Magnetization steps of spins 1 on a tetrahedron with a dangling site on each vertex

All 8 sites have spin s = 1. H = Σ J Sᵢ·Sⱼ over 10 bonds:
J = 2 on 1–2, 1–3, 1–4, 2–3, 2–4, 3–4
J = 1 on 1–5, 2–6, 3–7, 4–8
Bound the lowest energy E(S) of each total spin. With M the total Sᶻ, which M are provably the ground state's in H − hM?

Bounds on E(S) are rounded outwards (lower ones down, upper ones up), and the largest ε is rounded up. Gaps, steps and percentages come from the printed numbers.

The polarized state has E(8) = 6×2 + 4×1 = 16. A magnon Σ uᵢS⁻ᵢ lowers this by ε if εuᵢ = Σⱼ J sⱼ(uᵢ − uⱼ). Here Σⱼ J sⱼ is 7 on {1,2,3,4} and 1 on {5,6,7,8}, which leads to ε(ε − 2)(ε² − 10ε + 8)³ = 0. The largest ε is the top root of ε² − 10ε + 8, just under 9.1232 (3-fold). With each spin split into 2s spins 1/2, magnons are bosons whose hard cores and SᶻSᶻ repulsion (J > 0) only raise the energy, so E(8 − k) ≥ 16 − 9.1232k, and ε is the saturation field.

For S = 4, split H − M into solvable pieces, whose minima add up to a lower bound. S(A) sums the spins on the sites A, and a ⊗ b → c gives the sizes of two spins and of their sum. M′ is a piece's own M:
  S₁·S₅ − M′ is least at 1 ⊗ 1 → 0: −2 − 1×0 = −2; likewise S₂·S₆, S₃·S₇ and S₄·S₈
  S(1,2,3,4)² is least at spin 0: 0
The pieces' fields total 1 on every site. Subtract the squares' s(s+1) terms, 8. The sum is −4×2 − 8 = −16, so at M = S, E(S) ≥ −16 + S.

A moment bound minimizes ⟨H⟩ requiring only ⟨O†O⟩ ≥ 0 for spin polynomials O of a given degree (at degree 3, scalars and vectors on connected sites), and that S² acts as S(S+1) in the moments used. From degree 2 it also uses two facts about a sector's lowest state: ⟨[H, Sᵢ·Sⱼ×Sₖ]⟩ = 0, and ⟨[O, [H, O]]⟩ ≥ 0 for O = Σ c Sᵢ·Sⱼ. At S = 4 the sizes are 4 (<0.1 s), 36 (<0.1 s) and 83 (<0.1 s) moments. Certified bounds on E(S), with the pieces retuned for each S:
S | multiplets | magnons ≥ | pieces ≥ | degree 1 ≥ | degree 2 ≥ | degree 3 ≥ | trial ≤
7 | 7 | 6.876 | 6.000 | −3.100 | 6.835 | 6.875 | 6.877
6 | 28 | −2.247 | −2.000 | −7.780 | −0.376 | −0.331 | −0.323
5 | 76 | −11.370 | −8.000 | −10.939 | −5.681 | −5.612 | −5.541
4 | 154 | −20.493 | −12.000 | −12.994 | −9.193 | −9.059 | −8.972
3 | 238 | −29.616 | −13.000 | −14.337 | −11.071 | −10.777 | −10.420
2 | 280 | −38.740 | −14.000 | −15.213 | −12.051 | −11.804 | −11.534
1 | 232 | −47.863 | −15.000 | −15.747 | −12.601 | −12.410 | −12.029
0 | 91 | −56.986 | −16.000 | −16.001 | −12.827 | −12.646 | −12.612

Relative to the spectrum's width, about 16 + 12.612 = 28.612, the worst gaps to the trial energies are 155% for magnons (at S = 0), 12% for pieces (at S = 0), 35% for degree 1 (at S = 7), 2.3% for degree 2 (at S = 3) and 1.3% for degree 3 (at S = 1).

M = S is lowest wherever its trial energy − hS is below the lower bound − hS′ of every other spin S′. That proves these steps below saturation:
  M = 0 between h = 0 and −12.41 + 12.612 = 0.202
  M = 4 between h = −8.972 + 10.777 = 1.805 and −5.612 + 8.972 = 3.36
  M = 5 between h = −5.541 + 9.059 = 3.518 and −0.331 + 5.541 = 5.21
  M = 6 between h = −0.323 + 5.612 = 5.289 and 6.876 + 0.323 = 7.199
  M = 7 between h = 6.877 + 0.331 = 7.208 and 16 − 6.877 = 9.123
The widest of these, at 7/8 of the full M, spans 21% of the saturation field. The table leaves M = 1, 2 and 3 undecided.